Ground-state bootstrap of two coupled Kerr oscillators with one- and three-photon driving

Bosonic modes a and b have, with no cut-off on the number of quanta,
  H = a†²a² − (a† + a) + b†²b² − b†b − 0.5(b†³ + b³) + 0.5(a†b† + ab).
Bound its lowest eigenvalue E₀ on both sides.

Bounds, including derived ones, are rounded outwards (lower ones down, upper ones up). Widths and growth factors come from the printed numbers.

Means are taken in a ground state, averaged over complex conjugation, so they are real. The equations of motion are
  [a, H] = 2a†a² + 0.5b† − 1
  [b, H] = 2b†b² − 1.5b†² + 0.5a† − b
Stationarity, ⟨[O, H]⟩ = 0, gives
  O = a: 2⟨a†a²⟩ + 0.5⟨b⟩ − 1 = 0
  O = b: 2⟨b†b²⟩ − 1.5⟨b²⟩ + 0.5⟨a⟩ − ⟨b⟩ = 0
  O = a²: 4⟨a†a³⟩ + 2⟨a²⟩ + ⟨b†a⟩ − 2⟨a⟩ = 0
  O = a†b: −2⟨a†b†a²⟩ + 2⟨b†²ab⟩ − 1.5⟨ab²⟩ + 0.5⟨a²⟩ − ⟨b†a⟩ − 0.5⟨b²⟩ + ⟨b⟩ = 0
  O = ab: 2⟨a†a²b⟩ + 2⟨b†ab²⟩ − 1.5⟨b†²a⟩ + 0.5⟨a†a⟩ − ⟨ab⟩ + 0.5⟨b†b⟩ − ⟨b⟩ + 0.5 = 0
No operator lowers the ground energy, so ⟨O†[H, O]⟩ ≥ 0:
  O = a: −2⟨a†²a²⟩ − 0.5⟨ab⟩ + ⟨a⟩ ≥ 0
  O = a†: 2⟨a†²a²⟩ + 4⟨a†a⟩ + 0.5⟨ab⟩ − ⟨a⟩ ≥ 0
  O = b: −2⟨b†²b²⟩ + 1.5⟨b³⟩ − 0.5⟨ab⟩ + ⟨b†b⟩ ≥ 0
  O = b†: 2⟨b†²b²⟩ − 1.5⟨b³⟩ + 0.5⟨ab⟩ + 3⟨b†b⟩ − 1 ≥ 0
  O = a†a: −0.5⟨ab⟩ + ⟨a⟩ ≥ 0
  O = a†b: 2⟨a†²b†a²b⟩ − 2⟨a†b†²ab²⟩ + 1.5⟨a†ab³⟩ − 0.5⟨a†a²b⟩ + 5⟨a†b†ab⟩ + 0.5⟨b†ab²⟩ − 2⟨b†²b²⟩ − ⟨b†ab⟩ + 1.5⟨b³⟩ − ⟨ab⟩ + ⟨b†b⟩ ≥ 0

For a short certificate, H equals −5.1 + v†Gv, where the positive pivots of G's Gaussian elimination show that it is a sum of squares:
  v = (b², b†b, a†a, b, a, b†, a†, 1), G = [0.557, 0, 0, 0.115, 0, −0.5, 0, 0.1; 0, 0.443, 0, −0.138, 0.081, 0.023, −0.081, −1.09; 0, 0, 1, −0.194, 0.442, 0.194, −0.442, −1.07; 0.115, −0.138, −0.194, 0.145, 0.007, −0.1, 0.157, 0.492; 0, 0.081, 0.442, 0.007, 0.848, 0.343, 0, −1.09; −0.5, 0.023, 0.194, −0.1, 0.343, 0.592, −0.007, −0.515; 0, −0.081, −0.442, 0.157, 0, −0.007, 0.292, 0.532; 0.1, −1.09, −1.07, 0.492, −1.09, −0.515, 0.532, 4.216], pivots ≈ 0.56, 0.44, 1.0, 0.041, 0.30, 0.0039, 0.0096, 0.092
So E₀ ≥ −5.1.

By themselves, squares O†O with O above degree 2 add nothing, since their leading terms can't cancel. They count in the rows that impose both ⟨O†O⟩ ≥ 0 and ⟨O†[H, O]⟩ ≥ 0. The table has the least and greatest ⟨H⟩ that the constraints allow, for all O up to a degree, from exactly checked semidefinite duals. The width between them is relative to 0.780, the best upper bound's gain over the best coherent state, whose energy is about −2.987.

constraints | free moments | lower | upper | width | seconds
squares only | 37 | −4.367 | none | — | 0.07
both, degree 2 | 55 | −4.367 | −1.528 | 3.6 | 0.2
both, degree 3 | 129 | −3.830 | −2.172 | 2.1 | 2
both, degree 4 | 241 | −3.766972 | −3.755 | 0.015 | 29

A trial state with 30 oscillator states a mode gives E₀ ≤ −3.766959. With constraints left out at degree 3, each bound's distance from the opposite end of the best interval, [−3.766972, −3.766959], grows by the factor in brackets:

restriction | lower | upper
O above degree 2 only annihilates | −4.168 (×6.4) | −1.738 (×1.3)
O above degree 2 has at most one creation operator | −4.065 (×4.7) | −1.848 (×1.2)
no O above degree 2 mixes modes | −3.894 (×2.0) | −1.858 (×1.2)
⟨O†[H, O]⟩ ≥ 0 only to degree 2, stationarity kept | −3.842 (×1.2) | −1.884 (×1.2)
⟨O†O⟩ only to degree 2 | −4.360 (×9.4) | −1.815 (×1.2)

With ⟨H⟩ at most the trial state's energy, the constraints bound other means, beside uncertified values.

mean of | certified at degree 3 | an optimum with squares only
a†a | [0.976, 1.026] | 1.00
b†b | [1.50, 1.72] | 2.12
a†²a² | [0.488, 0.556] | 0.50
a† + a | [1.720, 1.811] | 1.74
a†² + a² | [0.89, 1.03] | 0.90
a†b + b†a | [−0.89, −0.40] | −0.40
a†b† + ab | [−2.15, −1.71] | −1.91
a†b†ab | [1.62, 1.86] | 2.22

The best coherent state, rounded to a = 0.8 + 0.3i and b = −0.7 + 1.1i, gives E₀ ≤ −2.965. The ratio ⟨a†²a²⟩/⟨a†a⟩² is in [0.46, 0.59], so the number distribution is narrower than Poisson's.